Certifying the spin gap of an acyclic C₁₁H₁₃ radical in the Pariser–Parr–Pople model

The molecule is C₁₁H₁₃, with the SMILES [CH2]C(=C)C(C=CC=C)=CC=C. Its 11 carbons, numbered in that order, have one π orbital each, and the 10 bonds are 1–2–3, 4–5–6–7–8, 9–10–11, 2–4 and 4–9. The Hamiltonian is H = −t Σ hᵢⱼ + U Σ nᵢ↑nᵢ↓ + Σ Vᵢⱼ(nᵢ − 1)(nⱼ − 1), where hᵢⱼ = Σσ (c†ᵢσ cⱼσ + h.c.) hops along a bond. Here t = 2.4 eV and U = 8 eV. The geometry is idealized as flat, with bonds of 1.4 Å and 120° angles; 1–2–4–5, 9–4–5–6, 2–4–9–10, 4–5–6–7, 5–6–7–8 and 4–9–10–11 are trans. The last sum has each pair of atoms once. At r Å apart, Vᵢⱼ is the screened form U/(2√(1 + 0.6117r²)) rounded to 0.01 eV, which at the shortest distances gives 2.70 eV at 1.40 Å, 1.87 eV at 2.42 Å and 1.66 eV at 2.80 Å.

For 11 π electrons in this finite lattice model, E(S) is the lowest energy with total spin S. Which spin lies lowest, and by how much?

Bounds are rounded outwards (lower ones down, upper ones up). Gaps and percentages come from the rounded numbers.

The Hückel levels are ±5.142, ±3.800, ±3.394, ±2.137, ±0.795 and 0 eV, so 11 free electrons leave an open shell, with one in the orbital at 0 eV. That level is spanned by |1⟩ − |3⟩. Atoms 1, 3, 4, 6, 8 and 10 form one sublattice, against five in the other, so Ovchinnikov's rule suggests S = 1/2. The table has the first four of the six possible spins.

S | multiplets | free electrons | E(S) ≤ (Lanczos vector)
1/2 | 104,544 | −30.54 | −19.071
3/2 | 81,675 | −28.95 | −18.091
5/2 | 24,200 | −24.67 | −15.362
7/2 | 2,904 | −17.88 | −11.115

The trial states suggest Δ = E(3/2) − E(1/2) ≈ 0.980 eV, but a positive lower bound on Δ needs a lower bound on E(3/2) above −19.071 eV. We minimize ⟨H⟩ over moments for which ⟨A†B⟩ is a positive semidefinite matrix, and verify the dual solution in interval arithmetic. The sector enters as ⟨A†Z⟩ = 0 for Z = Σnᵢ − 11 and the total Sᶻ − S and S⁺, which annihilate a multiplet's top state. Moments are averaged over particle–hole conjugation. Rung 0 draws A and B from 1, cᵢσ, nᵢ, nᵢ↑nᵢ↓, cᵢ↑cᵢ↓ and the spins Sᵢ, and each later rung adds a family, all together with adjoints, spin-rotated images and i ↔ j.

rung | added | moments | seconds | E(1/2) ≥ | E(3/2) ≥ | Δ ≥ | Δ ≤
0 | – | 462 and 462 | 0.5 | −30.536 | −28.947 | −9.876 | 12.445
1 | nᵢ↓cᵢ↑ on the 11 atoms | 627 and 627 | 0.9 | −21.294 | −20.006 | −0.935 | 3.203
2 | c†ᵢσ cⱼσ′ and cᵢσ cⱼσ′ on the 10 bonds | 1427 and 1427 | 6.1 | −20.178 | −18.948 | 0.123 | 2.087
3 | Sᶻᵢcⱼ↑ + S⁻ᵢcⱼ↓ on the 10 bonds | 1923 and 1923 | 12 | −19.587 | −18.594 | 0.477 | 1.496
4 | nᵢcⱼ↑ on the 10 bonds | 2702 and 2702 | 30 | −19.519 | −18.505 | 0.566 | 1.428
5 | c†ⱼ↓cᵢ↑cᵢ↓ on the 10 bonds | 3753 and 3753 | 62 | −19.428 | −18.420 | 0.651 | 1.337

Rung 2 is the first to prove Δ > 0, and the last bracket is 70% as wide as the expected gap. For the other spins, rung 1 without the condition on S⁺ gives E(S) ≥ −17.152 eV for all S ≥ 5/2. So the ground state is a doublet, as the sublattice count suggested, and these bounds put every other spin at least 0.651 eV higher. The differences of each rung's two lower bounds, 1.288, 1.230, 0.993, 1.014 and 1.008 eV from rung 1 on, are only estimates. At rung 3, a rotation-invariant mixture with only ⟨S²⟩ ≥ 15/4 has 916 moments and gives E(3/2) ≥ −19.633 eV, a loss of 1.039 eV. Keeping Sᶻ = 3/2 but dropping the condition on S⁺ gives −18.594 eV, with no loss at these digits.

Some uncertified moments at rung 5, beside the trial states', are:

moment | S = 1/2, optimum | S = 1/2, trial | S = 3/2, optimum | S = 3/2, trial
⟨Sᶻ₁⟩ | 0.249 | 0.294 | 0.318 | 0.322
⟨Sᶻ₂⟩ | −0.055 | −0.077 | −0.068 | −0.085
⟨Sᶻ₃⟩ | 0.248 | 0.294 | 0.317 | 0.321
⟨Sᶻ₄⟩ | 0.023 | 0.031 | 0.093 | 0.110
⟨Sᶻ₅⟩ | −0.007 | −0.016 | 0.042 | 0.005
⟨Sᶻ₆⟩ | 0.019 | 0.019 | 0.162 | 0.197
⟨Sᶻ₇⟩ | −0.005 | −0.007 | −0.021 | −0.058
⟨Sᶻ₈⟩ | 0.025 | 0.016 | 0.225 | 0.228
⟨h₁₂⟩ | 1.165 | 1.183 | 1.124 | 1.145
⟨h₂₃⟩ | 1.166 | 1.182 | 1.127 | 1.151
⟨h₂₄⟩ | 0.753 | 0.685 | 0.817 | 0.769
⟨h₄₅⟩ | 0.940 | 0.855 | 1.194 | 1.256
⟨h₄₉⟩ | 1.239 | 1.321 | 0.813 | 0.716
⟨h₅₆⟩ | 1.362 | 1.431 | 1.040 | 1.008
⟨h₆₇⟩ | 0.934 | 0.850 | 1.112 | 1.086
⟨h₇₈⟩ | 1.491 | 1.568 | 1.277 | 1.354
electrons per orbital at −2.137 | 1.849 | 1.850 | 1.772 | 1.813
electrons per orbital at −0.795 | 1.633 | 1.717 | 1.086 | 1.050
electrons per orbital at 0.000 | 1.000 | 1.000 | 1.000 | 1.000
electrons per orbital at 0.795 | 0.367 | 0.283 | 0.914 | 0.949
electrons per orbital at 2.137 | 0.151 | 0.150 | 0.228 | 0.187

For the plain Hubbard model on the same graph, in units of t, the first rungs give these lower bounds on Δ.

model | E(1/2) ≤ | E(3/2) ≤ | difference | rung 1 | rung 2 | rung 3
Hubbard, U = 1t | −10.331 | −9.813 | 0.518 | 0.385 | 0.403 | 0.457
Hubbard, U = 2t | −8.401 | −7.978 | 0.423 | 0.049 | 0.124 | 0.268
Hubbard, U = 4t | −5.755 | −5.457 | 0.298 | −0.394 | −0.247 | 0.041